Onsager's bound for 52 line charges in an anisotropic harmonic trap

52 classical line charges (or point vortices) move in a plane: 40 of kind A (charge q = 1) and 12 of kind B (charge q = 13). A pair at distance r has the energy −qq′ ln r, and the trap gives each particle q(2x² + 3y²)/2. Enclose the lowest energy E₀.

Bounds are rounded outwards (lower ones down, upper ones up). Gaps come from the printed bounds.

Onsager's idea is to smear each charge over a disc of radius a. By Newton's theorem that can only lower the repulsions, and it adds the self-energy q²(1/8 − ½ ln a). The result is a charged fluid, whose energy is convex in its density, so it can't lie below the fluid's equilibrium.

The fluid. A uniform ellipse with charge Q = 196 and semi-axes X, Y has the inner field 2Q(x/X, y/Y)/(X + Y). To cancel the trap it needs X(X + Y) = 196 and Y(X + Y) = 392/3. So (X + Y)² = 980/3, X = 10.8444 and Y = 7.2296. Its energy is Q²[3/8 − ½ ln((X + Y)/2)] = 38416[3/8 − ¼ ln(245/3)] = −27877.011.

Smearing also raises a particle's trap energy by (5/8)qa². The two costs are least at a² = (2/5)q, when the disc has the fluid's density, and then total q²(3/8 − ½ ln a). The table uses the unrounded a.
kind | a | cost each | cost in all
A | 0.6325 | 0.60407 | 24.163
B | 2.2804 | −6.28083 | −75.370
Subtracting (−51.207) gives E₀ ≥ −27825.81.

The best of 300 numerical descents gives −27825.81 ≤ E₀ ≤ −27823.83. Smearing adds 206.8 to each of its second moments Σqx², which the table compares with the fluid's.
axis | fluid's edge | farthest particle | fluid's moment | crystal's | smeared crystal's
x | 10.84 | 10.30 | 5762 | 5556 | 5763
y | 7.23 | 6.63 | 2561 | 2354 | 2561

Overlapping discs account for 10.0% of the gap (uncertified, from unrounded values): 30 AA pairs within 1.26, the closest at 1.01 (1.6%); 51 AB pairs within 2.91, the closest at 2.65 (2.8%) and 15 BB pairs within 4.56, the closest at 4.23 (5.6%). The rest is the smeared crystal's energy above the fluid's. Relative to Σq² = 2068, the gap is 0.096%. Other shapes, each at its best size, do no better:
smearing | lower bound | gap
hollow rings | −27926 | 4.9%
Gaussian clouds | −27865.8 | 2.0%
discs of one radius, 2.054 | −27908.1 | 4.1%